The mixture A₄B₃C in a one-dimensional trap, with contact forces

Four bosons A of mass 1, three bosons B of mass 1 and one particle C of mass 3 move in ℝ, each with p²/2m + ½mx² (ħ = ω = 1). A pair at distance r has V = −0.1δ(r) for AA, V = 0.4δ(r) for AB, V = 0.2δ(r) for AC, V = −0.2δ(r) for BB and V = 0.1δ(r) for BC. E is the ground-state energy.

Bounds, including those on the pairs' levels, are rounded outwards (lower ones down, upper ones up). The gap and percentages come from the printed numbers.

The total mass is 4 + 3 + 3 = 10. Post's identity makes H − 1/2 a sum of pair terms ½wp² + ½kr² + V, with k = mm′/10 and w = (m + m′)²/(10mm′). For gδ(r) the lowest level is η√(wk), where 2Γ(¾ − η/2)/Γ(¼ − η/2) = −γ and γ = g/(w³k)^¼.
pair | number | k | w | √(wk) | γ | η | level ≥
AA | 6 | 1/10 | 2/5 | 0.2000 | −0.3536 | 0.2704 | 0.0540
AB | 12 | 1/10 | 2/5 | 0.2000 | 1.414 | 0.9874 | 0.1974
AC | 4 | 3/10 | 8/15 | 0.4000 | 0.4330 | 0.7072 | 0.2828
BB | 3 | 1/10 | 2/5 | 0.2000 | −0.7071 | −0.0296 | −0.0060
BC | 3 | 3/10 | 8/15 | 0.4000 | 0.2165 | 0.6124 | 0.2449
So E ≥ 0.5 + 6 × 0.0540 + 12 × 0.1974 + 4 × 0.2828 − 3 × 0.0060 + 3 × 0.2449 = 5.0407.

The internal kinetic energy of A₄ and B₃ can be reshared, since any normalized mix of pᵢ − P/N, pⱼ − P′/N′ and two species' relative momentum is conjugate to r, with P and P′ their total momenta. A share s from N bosons of total mass M gives like pairs w = 4s/M, and n unlike pairs √w = Σ√(s(N − 1)²/Mn) + √((M + M′)²/10MM′n). A gives 0.5 (was 2/5) to AA, 0.31 (was 3/10) to AB and 0.19 (was 3/10) to AC; B gives 0.35 (was 2/5) to AB, 0.48 (was 3/10) to BB and 0.17 (was 3/10) to BC (50 ms to optimize).
pair | w, rounded down | √(wk) | γ | η | level ≥
AA | 0.5 × 1 ≥ 0.50000 | 0.2236 | −0.2991 | 0.3100 | 0.0693
AB | [√(0.31 × 3/16) + √(0.35 × 1/9) + √(49/1440)]² ≥ 0.38783 | 0.19693 | 1.44737 | 0.99388 | 0.1957
AC | [√(0.19 × 9/16) + √(49/480)]² ≥ 0.41786 | 0.35406 | 0.51997 | 0.74109 | 0.2623
BB | 0.48 × 4/3 ≥ 0.64000 | 0.2530 | −0.49704 | 0.1580 | 0.0399
BC | [√(0.17 × 4/9) + √(2/15)]² ≥ 0.40962 | 0.3506 | 0.2639 | 0.6345 | 0.2224
Now E ≥ 0.5 + 6 × 0.0693 + 12 × 0.1957 + 4 × 0.2623 + 3 × 0.0399 + 3 × 0.2224 = 5.1003.

From above take exp(−½Σar²), with a = 0.13 for AA, 0.034 for AB, 0.24 for AC, 0.15 for BB and 0.28 for BC. A pair has ⟨r²⟩ = (1/2)R and ⟨δ⟩ = 1/√(πR), where R is its resistance in a network of conductances a. Modes within A have stiffness 4 × 0.13 + 3 × 0.034 + 1 × 0.24 = 0.862 and within B have stiffness 4 × 0.034 + 3 × 0.15 + 1 × 0.28 = 0.866. Energies are rounded up.
pair | R | (1/4)a(1/m + 1/m′) | (1/4)kR | ⟨V⟩ | all such pairs
AA | 2/0.862 ≈ 2.3202 | 0.0650 | 0.0581 | −0.0370 | 0.5166
AB | (3/4)/0.862 + (2/3)/0.866 + 1/0.8560 ≈ 2.8081 | 0.0170 | 0.0703 | 0.1347 | 2.6640
AC | (3/4)/0.862 + 1/1.23462 ≈ 1.68004 | 0.0800 | 0.1261 | 0.0871 | 1.1728
BB | 2/0.866 ≈ 2.309 | 0.0750 | 0.0578 | −0.0742 | 0.1758
BC | (2/3)/0.866 + 1/1.126 ≈ 1.658 | 0.0934 | 0.1244 | 0.0439 | 0.7851
With the centre of mass, E ≤ 5.8143.

So 5.1003 ≤ E ≤ 5.8143. The gap 0.7140 is 28% of the trial state's Σ|⟨V⟩| = 2.54, and resharing closed 8% of Post's. Gaussians of the unrounded widths overshoot the reshared levels by totals of 0.0341 for AA, 0.5259 for AB, 0.0523 for AC, 0.0390 for BB and 0.0230 for BC, leaving 0.0397 for the trial state's extra kinetic energy and rounding. Repulsion wins, as E is above the free 4.

Changing only AB gives:
V for AB | A's share to AB | Post | reshared | upper
−0.4δ(r) | 0.661 | 0.513 | 1.160 | 1.888
0.2δ(r) | 0.24 | 4.607 | 4.680 | 4.967
0.8δ(r) | 0.42 | 5.490 | 5.573 | 7.308